Two electrons on a 3-sphere, between two solvable couplings

Two electrons on the surface of a 3-sphere in ℝ⁴ have H = −½(∇₁² + ∇₂²) + V, with V = 25/r along the chord r, for unit radius. For a radius of 25 bohr the energy is E/625 hartree. E is the lowest level of symmetry ¹D°, whose states are functions of r times (x₁y₂ − x₂y₁)(z₁ − z₂) + (x₁z₂ − x₂z₁)(y₁ − y₂).

Bounds are rounded outwards (lower ones down, upper ones up), and λ's fraction of the way between the solvable couplings is rounded down. Relative errors come from the printed numbers.

Write the state as f(r) times the free state with orbital momenta 1 and 2. On f, H = 11/2 + K + V, and means ⟨…⟩ have the weight r⁶(4 − r²)^(3/2) on [0, 2]. Here Krᵏ = ¼k(k + 10) rᵏ − k(k + 5) rᵏ⁻². With V = λ/r and ε = E − 11/2, f = Σcₖrᵏ needs k(k + 5)cₖ = λcₖ₋₁ + [¼(k − 2)(k + 8) − ε]cₖ₋₂, with c₀ = 1.

To end at degree 4 the series needs ε = 14, and then c₁ = (1/6)λ, c₂ = −1 + (1/84)λ², c₃ = −(23/192)λ + (1/2016)λ³, c₄ = 2/9 − (289/48384)λ² + (1/72576)λ⁴ and c₅ = (337/23040)λ − (391/2419200)λ³ + (1/3628800)λ⁵. The largest zero of c₅, λ² = 1173/4 + √(526689/16), λ ≈ 21.7872, gives the nodeless ground state f ≈ 1 + 3.631r + 4.651r² + 2.520r³ + 0.4916r⁴.

To end at degree 5 the series needs ε = 75/4, and then c₁ = (1/6)λ, c₂ = −75/56 + (1/84)λ², c₃ = −(673/4032)λ + (1/2016)λ³, c₄ = 425/896 − (1285/145152)λ² + (1/72576)λ⁴, c₅ = (253/6400)λ − (1933/7257600)λ³ + (1/3628800)λ⁵ and c₆ = −8075/236544 + (1184179/958003200)λ² − (43/8553600)λ⁴ + (1/239500800)λ⁶. The largest zero of c₆, λ ≈ 29.6159, gives likewise f ≈ 1 + 4.936r + 9.102r² + 7.942r³ + 3.310r⁴ + 0.5308r⁵.

ε(λ) is concave, being a minimum of linear functions, and λ = 25 lies at least 0.41038 of the way from 21.7872 to 29.6159, so ε ≥ 14 + 0.41038 × 19/4 ≥ 15.949. The two exact states, used as trial states, give the tangents 14 + 3.2128 × 0.61294 ≤ 15.9693 and 75/4 − 4.6159 × 0.60117 ≤ 15.9751, whose slopes are their means of 1/r.

At λ = 25 itself, take ε = 15.89, the best from a scan, and stop at degree 5, working with exact coefficients and rounding only for display:
f ≈ 1 + (25/6)r + 6.3055r² + 4.2870r³ + 1.2448r⁴ + 0.095961r⁵
(K + V − 15.89)f ≈ 0.04635r⁴ + 0.2744r⁵.
Both are positive, so Barta gives ε ≥ 15.89.
With 16.34 and degree 4:
f ≈ 1 + (25/6)r + 6.2733r² + 4.1753r³ + 1.0977r⁴
(K + V − 16.34)f ≈ −0.07289r³ − 2.569r⁴.
Their signs differ everywhere, so the mean energy is lower and ε ≤ 16.34.

⟨Krᵏ⟩ = 0 and ⟨r⟩ = μ = (16384/3465)/π ≈ 1.505105 give ⟨r²⟩ = 7/3, ⟨r³⟩ = (32/13)μ, ⟨r⁴⟩ = 6, ⟨r⁵⟩ = (256/39)μ, ⟨r⁶⟩ = 33/2, ⟨r⁷⟩ = (4096/221)μ and ⟨r⁸⟩ = 143/3, and so on. So Barta's unrounded f has ⟨f²⟩ ≈ 2457.2, mean 15.89 + 0.070590353 and variance 0.00029329. The series ends at degree 6 with one change of sign at λ ≈ 24.72, where the second level is therefore at least 24, and it rises with λ, so Temple subtracts 0.00029329/(24 − 15.960590353).

Against the estimate ε ≈ 15.96055472 from 14 powers:
method | ε | relative error
chord | ≥ 15.949 | 0.072%
series of degree 5 | ≥ 15.89 | 0.44%
Temple | ≥ 15.96055387 | 5.3×10⁻⁶%
better tangent | ≤ 15.9693 | 0.055%
series of degree 4 | ≤ 16.34 | 2.4%
mean of Barta's f | ≤ 15.960591 | 0.00023%
Hence 21.46055387 ≤ E ≤ 21.460591.